Rydberg blockade on a 20-site patch of the triangular lattice, at detuning Δ = 0.5

20 atoms sit on a triangular grid of spacing 1:
 1   2   3   4   5
   6   7   8   9  10
11  12  13  14  15
  16  17  18  19  20
A radius of 1.3 blockades 43 pairs. No such pair may be doubly excited. In units of half the Rabi frequency, H = −Σ σˣᵢ − Δk on the allowed configurations, where k counts excited atoms and Δ = 0.5. Bound the lowest energy E₀.

Bounds, including those on Hψ/ψ, ⟨k⟩ and the cliques' levels, are rounded outwards (lower ones down, upper ones up). Widths come from the printed bounds.

Keeping the blockade only inside the cliques {1,2,6}, {3,7,8}, {4}, {5,9,10}, {11,12,16}, {13,17,18}, {14}, {15,19,20} enlarges the space, which can only lower the energy. Each clique is then a superatom whose drive grows as √size, with lowest level −(0.5 + √(0.25 + 4×3))/2 = −2 and −(0.5 + √(0.25 + 4×1))/2 > −1.281, so E₀ ≥ −6×2 − 2×1.281 = −14.562.

Off-diagonal elements are ≤ 0, so E₀ ≥ min Hψ/ψ for any ψ > 0 (Barta). The N(k) configurations with k excitations leave at most F(k) atoms free to be excited. Take ψ = 0.74ᵏ. Then Hψ/ψ (last column) is lowest for an excited set that leaves the most free:
k | N | such a set | its free atoms | F | −k/0.74 − 0.5k − 0.74F ≥
0 | 1 | {} | {1…20} | 20 | −14.8
1 | 20 | {1} | {3,4,5,7…20} | 17 | −14.44
2 | 147 | {1,11} | {3,4,5,7,8,9,10,13,14,15,17,18,19,20} | 14 | −14.07
3 | 502 | {1,10,20} | {3,4,7,8,11,12,13,14,16,17,18} | 11 | −13.7
4 | 832 | {1,4,10,20} | {7,11,12,13,14,16,17,18} | 8 | −13.33
5 | 636 | {1,4,7,10,11} | {14,17,18,19,20} | 5 | −12.96
6 | 192 | {1,4,7,10,11,17} | {14,19,20} | 3 | −13.33
7 | 16 | {1,4,7,10,11,14,17} | {20} | 1 | −13.7
8 | 1 | {1,4,7,10,11,14,17,20} | {} | 0 | −14.82
So this ψ gives E₀ ≥ −14.82. From above, ψ = 0.65ᵏ weights the rows by N×0.4225ᵏ ≈ 1, 8.45, 26.2, 37.9, 26.5, 8.56, 1.09, 0.0385, 0.00102. The unrounded weights give ⟨k⟩ ≥ 3.0084, so E₀ ≤ −(0.5 + 2/0.65)⟨k⟩ ≤ −10.76.

Now let ψ be any function of k. Barta gives E₀ ≥ −13.43 if every ratio r(k) = ψ(k+1)/ψ(k) has F(k)r(k) ≤ 13.43 − 0.5k − k/r(k−1). Rounding each down:
  r(0) = 13.43/20 → 0.671
  r(1) = (13.43 − 0.5 − 1/0.671)/17 → 0.672
  r(2) = (13.43 − 1 − 2/0.672)/14 → 0.675
  r(3) = (13.43 − 1.5 − 3/0.675)/11 → 0.68
  r(4) = (13.43 − 2 − 4/0.68)/8 → 0.693
  r(5) = (13.43 − 2.5 − 5/0.693)/5 → 0.742
  r(6) = (13.43 − 3 − 6/0.742)/3 → 0.781
  r(7) = (13.43 − 3.5 − 7/0.781)/1 → 0.967
and finally 13.43 − 4 − 8/0.967 ≈ 1.2 ≥ 0. This is a tridiagonal eigenproblem with squared off-diagonals (k+1)F(k) = 20, 34, 42, 44, 40, 30, 21, 8. Rayleigh's upper bound replaces F(k) by its mean (k+1)N(k+1)/N(k), giving 20, 2²×147/20 ≈ 29.4, 3²×502/147 ≈ 30.7, 4²×832/502 ≈ 26.5, 5²×636/832 ≈ 19.1, 6²×192/636 ≈ 10.9, 7²×16/192 ≈ 4.08, 8²×1/16 ≈ 4.00.

Or each excited atom brings its own factor:
atoms | neighbours | factor | true occupation ≈
1, 20 | 1: {2,6} | 0.84 | 0.45
5, 16 | 5: {4,9,10} | 0.57 | 0.13
10, 11 | 10: {5,9,15} | 0.84 | 0.36
2, 19 | 2: {1,3,6,7} | 0.57 | 0.07
3, 18 | 3: {2,4,7,8} | 0.57 | 0.13
4, 17 | 4: {3,5,8,9} | 0.84 | 0.26
6, 15 | 6: {1,2,7,11,12} | 0.57 | 0.04
7, 14 | 7: {2,3,6,8,12,13} | 0.84 | 0.23
8, 13 | 8: {3,4,7,9,13,14} | 0.57 | 0.06
9, 12 | 9: {4,5,8,10,14,15} | 0.57 | 0.04
Of the 2347 configurations, none is worse than the first of these three:
  none excited, all free: −8×0.84 − 12×0.57 ≥ −13.560
  {3,5,6,13,15,16} excited, none free: −3 − 6/0.57 ≥ −13.527
  {3,5,6,15,16,18} excited, none free: −3 − 6/0.57 ≥ −13.527
So E₀ ≥ −13.560, against −14.82 with one factor.

Barta's and Rayleigh's bounds, each optimized separately, with parameters counted after symmetry and widths relative to the 7.2169 that driving provably gains below −4:
  ψ(k), from the two tridiagonal eigenvalues (8 parameters): [−13.4226, −10.7981], 36%
  a factor per excited atom (10 parameters): [−13.5399, −11.1356], 33%
  × a function of k (17 parameters): [−12.5491, −11.1523], 19%
  × a factor per free atom (26 parameters, 0.2 s): [−11.5537, −11.2077], 4.8%
  × pair factors at distance 2 in the blockade graph (51 parameters, 0.5 s): [−11.4045, −11.2120], 2.7%
  eigenvector (all 2347 configurations): [−11.2170, −11.2169]

Elsewhere ψ(k) gives [−4.31, −3.98] at Δ = −4, [−11.59, −9.42] at Δ = 0, [−20.79, −17.64] at Δ = 2 and [−160.41, −160.19] at Δ = 20. For large Δ the ends approach −8Δ − 8/Δ and −8Δ − 4.00/Δ.